Size consistency of a 2-RDM bound: one C–H σ bond and one C–N π bond of formaldoxime with the three bonds at C each 24° out of plane, far from one O–O σ bond and one lone pair of methyl hydroperoxide with its O2–O3 bond stretched to 2.00 Å

A. Formaldoxime (CH₃NO, SMILES C=NO), with the three bonds at C each 24° out of plane. Bond lengths in Å: C–N 1.26; C–H4 1.09. We keep 4 electrons in 4 localized RHF/cc-pVDZ orbitals, and freeze the other 20. Filled in the mean field: 1 = σ(C–H4), 2 = π(C–N). Empty: 3 = π*(C–N), 4 = σ*(C–H4).

B. Methyl hydroperoxide (CH₄O₂, SMILES COO, with its heavy atoms numbered from the left), with its O2–O3 bond stretched from 1.43 to 2.00 Å. We keep 4 electrons in 3 localized RHF/def2-SVP orbitals, and freeze the other 22. Filled in the mean field: 5 = p(O2), 6 = σ(O2–O3). Empty: 7 = σ*(O2–O3).

H = Σ h_pq E_pq + ½ Σ (pq|rs)(E_pq E_rs − δ_qr E_ps), where E_pq = a_p†a_q + b_p†b_q, and a and b annihilate up and down electrons. Our bounds are for this finite model, defined by these rounded integrals, with h_pq = h_qp, (pq|rs) = (qp|rs) = (rs|pq) and all others zero. All energies are in millihartree.
h11 = −2136, h22 = −1730, h33 = −1398, h44 = −1258, h55 = −2257, h66 = −1951, h77 = −1831, h12 = −32, h13 = −31, h14 = −148, h23 = −139, h24 = 13, h34 = 66, h67 = −399
(11|11) = 691, (11|22) = 389, (11|33) = 391, (11|44) = 630, (22|22) = 497, (22|33) = 504, (22|44) = 388, (33|33) = 542, (33|44) = 390, (44|44) = 627, (55|55) = 792, (55|66) = 469, (55|77) = 526, (66|66) = 541, (66|77) = 549, (77|77) = 589
(12|12) = 21, (13|13) = 22, (14|14) = 151, (23|23) = 157, (24|24) = 17, (34|34) = 16, (56|56) = 18, (57|57) = 23, (67|67) = 234
(11|12) = 10, (11|13) = 25, (11|14) = 12, (11|23) = 88, (11|24) = −24, (11|34) = 1, (22|12) = −2, (22|13) = −5, (22|14) = 73, (22|23) = −18, (22|24) = 15, (22|34) = 8, (33|12) = −3, (33|13) = −5, (33|14) = 79, (33|23) = −43, (33|24) = 13, (33|34) = 8, (44|12) = 11, (44|13) = 22, (44|14) = −4, (44|23) = 85, (44|24) = −18, (44|34) = 4, (55|67) = 215, (66|67) = −11, (77|67) = 21
(12|13) = 20, (12|14) = −21, (12|23) = −16, (12|24) = 10, (12|34) = 11, (13|14) = −12, (13|23) = −6, (13|24) = 9, (13|34) = 13, (14|23) = 36, (14|24) = 10, (14|34) = 11, (23|24) = −7, (23|34) = 4, (24|34) = 14, (56|57) = 20

A and B are so far apart that they don't interact, but we treat them as one system, with one electron removed, so N = 7. Does the error of a lower bound add over the two, and how cheaply can we bound the energy E of the lowest doublet to within 2, using no density matrix that covers a whole molecule? The variational 2-RDM (two-electron reduced density matrix) lower bound, or bootstrap, is a semidefinite program. Its unknowns are the one- and two-body moments (expectation values), and it minimizes ⟨H⟩ under conditions that the true state meets. The moments that it finds, the minimizer, need not be those of any state. They can be taken real, and averaged over spin rotations, the changes of orbitals' signs that leave H unchanged and a common phase of A's orbitals. For an open shell, averaging over rotations makes the program smaller but the bound weaker. We start with the sum rules ⟨N⟩ = 7, ⟨E_pq N⟩ = 7⟨E_pq⟩ and ⟨S²⟩ = ¾, and with ⟨O†O⟩ ≥ 0 for every O that removes two electrons (the P condition), adds two (Q) or moves one (G). At each step we try further conditions, going on to larger ones, up to a limit, if none gains much. We shortlist them by their results, and from that list keep the cheapest that meets the target, or else the cheapest that gains at least half as much as the best.

For orbital 1, say, α1 = a1†a1, β1 = b1†b1, α1′ = 1 − α1, n1 = E11, m1 = 2 − n1, q1 = n1 − 1, S1 is its spin, and z1, s1 and d1 project on zero, single and double occupation. A configuration lists the number of electrons in each orbital. The upper bound comes from a trial state, here the lowest doublet eigenvector, at −9954.77. Its main configurations, with their weights rounded down, are 2200120 75.4%, 2200111 14.1%, 2200102 4.7%, 2020120 3.4%, 2020111 0.65%, 0202120 0.59%. Numbers are computed in floating point unless they are called proved. Proved bounds are rounded outwards. Unproved energies and gains can be off by 1 in their last digit, as we round them so that they add up. Working uses the printed numbers, an expectation value given without working uses the unrounded moments, and a 0 may be a small number rounded.

The best way to share the electrons is A with 4 electrons and spin 0, at −5080.924, and B with 3 electrons and spin ½, at −4873.843. On each alone, P, Q and G leave gaps of 1.15 and 2.21, which add up to 3.36. H has no terms that link A and B, so equally good minimizers can differ in the moments that do, and a difference or violation there may cost no energy.

Step 1. P, Q and G give −10026.17, which leaves a gap of 71.40. We show a few of the moments, rounded, in units of 10⁻³. We mostly pick ones that differ a lot from the trial state's, or that a test below depends on.
moment | meaning | trial state | minimizer
m2 | holes in π(C–N) of A | 93 | 522
q5 | excess electrons in p(O2) of B | 0 | 338
s5 | p(O2) of B singly occupied | 1000 | 659
m6n7 | holes in σ(O2–O3) of B times electrons in σ*(O2–O3) of B | 353 | 556
q5m6 | excess electrons in p(O2) of B times holes in σ(O2–O3) of B | 0 | 158
E32 | an electron from π(C–N) of A to π*(C–N) of A | −14 | −33
E76² | a pair from σ(O2–O3) of B to σ*(O2–O3) of B | −402 | −548
Against the trial state, the minimizer changes the terms of H that move no electrons by −76.5. Among the others, it saves most on moving a pair from σ(O2–O3) of B to σ*(O2–O3) of B (−34.1).

From the trial state to the minimizer, A's mean number of electrons goes 4.0000 → 3.5737, its variance 0.0000 → 0.0224 and its squared spin 0.0000 → 0.3653. A's energy changes by +181.596, and B's by −252.993.

At each step we separately build a bound on each molecule's own energy, and may reserve a numbered test for one of them, even if other kinds of test promise more. To find the other numbered tests, we scan thousands of simple inequalities at the minimizer, and pick a few that it breaks, favouring short ones with a large estimated gain.

(1) X = q5 + n7 − m6, the electrons in molecule B less 3, takes integer values, so X² ≥ X.
⟨X⟩ = ⟨q5 + n7 − m6⟩ = 338 + 393 − 305 = 426
⟨X²⟩ = ⟨1 + m6 + n7 − s5 + 2 z6 + 2 d7 − 2 q5m6 + 2 q5n7 − 2 m6n7⟩ = 1000 + 305 + 393 − 659 + 2(119) + 2(147) − 2(158) + 2(30) − 2(556) = 203
⟨½X(X − 1)⟩ = ½(203) − ½(426) = −111.5, which is impossible. The trial state gives 0.

(2) X = α5 + β5 + α7 − α6′ − 1 takes integer values, so X(X − 1) ≥ 0.
⟨½X(X − 1)⟩ = ⟨1 − α5 − β5 + 2 α6′ − α7 + α5β5 − α5α6′ − β5α6′ + α5α7 + β5α7 − α6′α7⟩ = 1000 − 669 − 669 + 2(153) − 197 + 339 − 143 − 89 + 127 + 85 − 153 = −63, which is impossible. The trial state gives 10.2.

(3) Let F be the part of H on molecule B.
Diagonalizing it for each number of electrons and spin that can occur there, and rounding down to eighths, shows that F is at least: (0, 0) 0, (1, ½) −2294.5, (2, 0) −3833.625, (2, 1) −3892.5, (3, ½) −4873.875, (3, 3/2) −4770, (4, 0) −5335.5, (4, 1) −5256.75, (5, ½) −5182.625, (6, 0) −4530.
With X = n5 + n6 + n7 − 3, it follows that F ≥ L = −4873.875 − 462 X. This is a subsystem constraint.
As plain numbers, the minimizer has ⟨F⟩ = −5126.84 and ⟨X⟩ = 0.4263, so ⟨F − L⟩ = −5126.84 + 4873.875 + 462(0.4263) ≈ −56.01, which is impossible. The trial state gives 0.03.

Erdahl's T1 condition is ⟨O†O + OO†⟩ ≥ 0 for any sum O of products of three annihilators. The three-body terms cancel. T2 is like T1, but for products of a creator followed by two annihilators. Braces limit O to some orbitals. Three sets in braces give the orbitals for each of O's three factors. Doublet or quartet limits O to that spin. We can ask that a few orbitals have a positive reduced density matrix, with only the electron numbers and spins that the other orbitals can complete. Its higher moments are new unknowns, shared with any other condition on those orbitals.
A condition's cost is its number of Lagrange multipliers: one for an equation or inequality, and r(r + 1)/2 for each spin block with r rows, which makes 3724 for P, Q and G. Its least eigenvalue is that of its matrix at the current minimizer, in the moments' units, with a row for each distinct product of operators. Its gain is the rise in the bound when we add it and solve again. A density matrix has a row for each allowed state. Higher moments are chosen to make the least eigenvalue as large as possible, even where kept conditions share them.
We usually include T1 or T2 on one whole molecule, drawn at random. To search for good orbitals for another condition, we estimate the gains of many choices, solve with up to three of the most promising, and list the best. Other candidates may just take the orbitals of a numbered test. In all we solve with 15 conditions, and list 9.
condition | cost | least eigenvalue | gain
(2) alone | 1 | – | 12.94
(1) alone | 1 | – | 57.61
(3) alone | 1 | – | 54.28
T1 on {5,6,7} | 37 | −63 | 2.89
T2 on {5,6,7}†{6}{5,7} | 99 | −43 | 2.75
(2) for every choice of orbitals | 105 | – | 16.89
quartet T2 on {4,5,6,7} | 300 | −43 | 2.75
T1 on {1,2,3,4,7} | 875 | −43 | 32.12
density matrix of {1,2,6,7} | 943 | −0.57 | 2.27
We keep (1) alone, and the gap falls to 13.79.

Step 2.
moment | meaning | trial state | minimizer
q5 | excess electrons in p(O2) of B | 0 | 111
s5 | p(O2) of B singly occupied | 1000 | 887
z6 | σ(O2–O3) of B empty | 51 | 77
S2·S5 | spin correlation of π(C–N) of A and p(O2) of B | 0 | 17
E76² | a pair from σ(O2–O3) of B to σ*(O2–O3) of B | −402 | −470

A's mean number of electrons goes 4.0000 → 3.9010, its variance 0.0000 → 0.0892 and its squared spin 0.0000 → 0.0725. A's energy changes by +45.62, and B's by −59.41.

(4) W = 3 S6·S7 + 2 S5·S6 vanishes unless σ(O2–O3) of B has an unpaired electron. If only orbital 7 has one too, W ≥ −9/4, and if only 5 has, W ≥ −3/2. If both have, W is 5/4 in the quartet and −5/4 ± ½√7 in the doublets. So, rounding down, W ≥ −(21/8) s6.
⟨(21/8) s6 + 3 S6·S7 + 2 S5·S6⟩ = (21/8)(147) + 3(−95) + 2(−80) ≈ −59, which is impossible. The trial state gives 12.7. Mixing in 59/71.7 ≈ 82% of the trial state would repair it, so alone it can close at most that much of the gap.

(5) Let T = S1 + S2, the spin of σ(C–H4) of A and π(C–N) of A, and R = S − T. They must couple to spin ½, so T·S = ½(S² + T² − R²) is 0 if T² = 0, and otherwise has these ranges: T² = ¾, −¼ to ¾; T² = 2, −½ to 1. So T² − T·S ≥ 0.
⟨T·R⟩ = ⟨S1·S3 + S1·S4 + S1·S5 + S1·S6 + S1·S7 + S2·S3 + S2·S4 + S2·S5 + S2·S6 + S2·S7⟩ = 0 + (−1) + 1 + 0 + 0 + (−1) + 2 + 17 + 13 + 12 = 43
With T·S = T² + T·R, ⟨T² − T·S⟩ = ⟨−T·R⟩ = −43, which is impossible. The trial state gives 0.8.

We solve with 17 conditions, and list 11.
condition | cost | least eigenvalue | gain
(5) alone | 1 | – | 0.20
(3) alone | 1 | – | 12.24
(4) alone | 1 | – | 0.35
(5) for every choice of orbitals | 21 | – | 0.59
density matrix of {1,2,3} | 105 | −0.56 | 1.10
(4) for every choice of orbitals | 210 | – | 0.35
T1 on {1,2,3,4} | 220 | −6.3 | 2.03
quartet T2 on {1,2,3,4} | 300 | −5.6 | 1.68
T2 on {5,6,7}†{6,7}{5,6,7} | 345 | −29 | 4.16
T2 on {5,6,7} | 423 | −29 | 4.30
T1 on {3,6}{1,2,7}{2,4,5} | 731 | −18 | 1.42
We keep (3) alone, and the gap falls to 1.55.

In place of our additions, the density matrices of {1,2,3,4} and {5,6,7} would treat each molecule exactly, cost 1048 and leave 0.00. Since H conserves A's number of electrons, we could also fix it with further sum rules, and take the least of the bounds for all possible numbers. For those nearest the trial state's, P, Q and G alone then give −9921.29 for 3, −9958.88 for 4 and −8766.02 for 5.

T2′ extends T2 by letting each of its two squares add its own single annihilators, on any of the same orbitals, to O.
Our two additions cost 2, and meet the target. Leaving out each addition in turn would lose 15.57 and 12.24. For comparison, P, Q and G would leave 34.79 with all of T1 at a cost of 6958, or 63.14 with all of T2′ at a cost of 74781.

For the member of the multiplet with Sz = S, which S₊ annihilates, instead of the average over rotations, P, Q and G alone would cost 10675 and leave an energy gap of 64.49.

For the conditions that we kept, the Lagrange multipliers write H as a constant plus terms with nonnegative expectation values (a sum-of-squares certificate, too long to print). Rounding them and the trial state, checking in exact arithmetic and rounding the result outwards proves −9956.32 ≤ E ≤ −9954.76.
Evaluating the certificate in the trial state shows where the remaining gap is, rounded so as to add up: 0.37 in P, 0.07 in Q, 1.08 in G and 0.03 in (3). The other condition has under 0.01.